Bosons with three-body repulsion on the triangular lattice at filling 1

Each site of the infinite triangular lattice holds any number of bosons, n = b†b. A site has 6 neighbours.
H = −Σ_⟨ij⟩ K_ij + Σ u_i, with K_ij = b_i†b_j + h.c. and u = 2n(n − 1) + (10/3)n(n − 1)(n − 2).
Bound e, the lowest energy per site at mean density ⟨n⟩ = 1.

Bounds and percentage ranges are rounded outwards (lower ends down, upper ends up), and the tail's coefficients down. Gaps and other percentages come from the printed numbers.

Anderson's bound writes H as a sum of overlapping cluster Hamiltonians h, each at least its lowest level. A chemical potential handles the density: replacing u by v = u + 0.4n shifts e by 0.4. Each h conserves N = Σ n, so small N can be diagonalized (levels at or near the minimum are rounded down, to certified floors). For the tail of large N, h is bounded by a sum of one-site floors, since ±K_ij ≤ n_i + n_j.
A bond has h = −K₁₂ + (1/6)(v₁ + v₂). On |1, 1⟩, |2, 0⟩ (symmetrized) it is [2/15, −2; −2, 0.8]. For N = 0…4 the lowest levels are 0, −0.933, −1.561, −1.556, −0.457. For whole n the floor is (5/9)n³ − (4/3)n² − (7/45)n ≥ 3n − 7.2 on each end, so h ≥ 3N − 14.4, which is at least 0.6 from N = 5 on. So e ≥ −0.4 + 3 × (−1.561) ≥ −5.083.

For the star of bonds around a site, let h be 0.56u + 0.6n at the centre, plus the mean of 0.44u + 0.93n − 3K over its 6 neighbours. For N = 0…10 the lowest levels are 0, −0.867, −1.486, −1.942, −2.276, −2.507, −2.64, −2.6778, −2.614, −2.439, −2.136, and none is below −1.682 from there to N = 15. For whole n the floor is (28/15)n³ − 4.48n² + (16/75)n ≥ 1.7n − 5.96 on the centre and (11/45)n³ − (44/75)n² − (1/360)n ≥ 1.7n − 3.7967 on each of 6 tips, so h ≥ 1.7N − 28.7402, which is at least −1.5402 from N = 16 on. The stars add up to H with u replaced by u + 1.53n, so e ≥ −1.53 − 2.6778 ≥ −4.208.

Trial states bound e from above. The best Gutzwiller product of one-site states that was found has probabilities P(0), P(1), … ≈ 0.249, 0.514, 0.225, 0.012, <0.001, … with |⟨b⟩| = 0.93. From its unrounded amplitudes, on-site energy 1.289 and hopping −5.192 give e ≤ −3.903. Products of clusters of 2 sites, holding 1/6 of the bonds, give −3.915. Those of 3 sites, holding 1/3 of the bonds, give −3.930. Those of 4 sites, holding 5/12 of the bonds, give −3.938.

In the table, a cluster's bonds first have equal weights within a class, each with its share of its ends. Then each u, n and bond gets its own weight. The chemical potential is optimized for every entry. Sectors up to the listed N are certified one by one, on symmetric states, which hold the lowest level by Perron–Frobenius. A star's rim is the bonds among its tips. Gaps from the reweighted bounds to −3.938 are relative to T = 5.21, the size of the hopping energy in the cluster product.
clusters | sites | N ≤ | states in the largest sector | e ≥ (equal) | e ≥ (reweighted) | gap | seconds
bonds | 2 | 24 | 13 | −5.083 | −5.083 | 22% | 0.08
triangles | 3 | 8 | 10 | −4.644 | −4.644 | 14% | 0.04
two triangles on one bond | 4 | 10 | 91 | −4.454 | −4.447 | 9.8% | 0.2
stars | 7 | 17 | 797 | −4.211 | −4.208 | 5.2% | 0.8
stars with their rims | 7 | 17 | 8925 | −4.241 | −4.208 | 5.2% | 5

Once averaged over the lattice's symmetries, a state has the same ⟨n⟩, ⟨u⟩ and ⟨K⟩ throughout each class, and reweighting exploits that. The optimum of the equally weighted stars with their rims has these uncertified averages:
part | averages | its best share of the class's u or K
α: 1 site of degree 6 | ⟨n⟩ = 1.00, ⟨u⟩ = 1.211 | 0.54
β: 6 sites of degree 3 | ⟨n⟩ = 1.00, ⟨u⟩ = 1.145 | 0.46
6 bonds α–β | ⟨K⟩ = 1.79 | 0.98
6 bonds β–β | ⟨K⟩ = 1.81 | 0.02
After reweighting, ⟨u⟩ = 1.180 on sites and ⟨K⟩ = 1.80 on bonds. Leaving the weights of n, of u or of the bonds unoptimized gives −4.210, −4.237 or −4.241. With all weights free, also making equivalent sites agree on every P(n) up to n = 4 gives −4.207. At the reweighted optimum (−4.208) the 7-site cluster has N = 7, and P(n) ≈ 0.240, 0.529, 0.222, 0.009, <0.001, … on a site of degree 6, against 0.247, 0.518, 0.224, 0.011, <0.001, … in the cluster product. Thus −4.207 ≤ e ≤ −3.938, and the Gutzwiller bound is too high by 0.67% to 5.9% of T.

With the hopping scaled by s, using reweighted stars:
s | e ≥ | Gutzwiller e ≤ | its largest |⟨b⟩|
1/4 | −0.461 | −0.339 | 0.79
1/2 | −1.606 | −1.416 | 0.88
3/4 | −2.880 | −2.628 | 0.91
5/4 | −5.570 | −5.219 | 0.94
3/2 | −6.954 | −6.563 | 0.95
2 | −9.771 | −9.312 | 0.96
As e is concave in s, the true hopping energy at s = 1 is at least (−9.771 + 3.938)/1 = −5.833 and at most (−3.938 + 1.606)/0.5 = −4.664.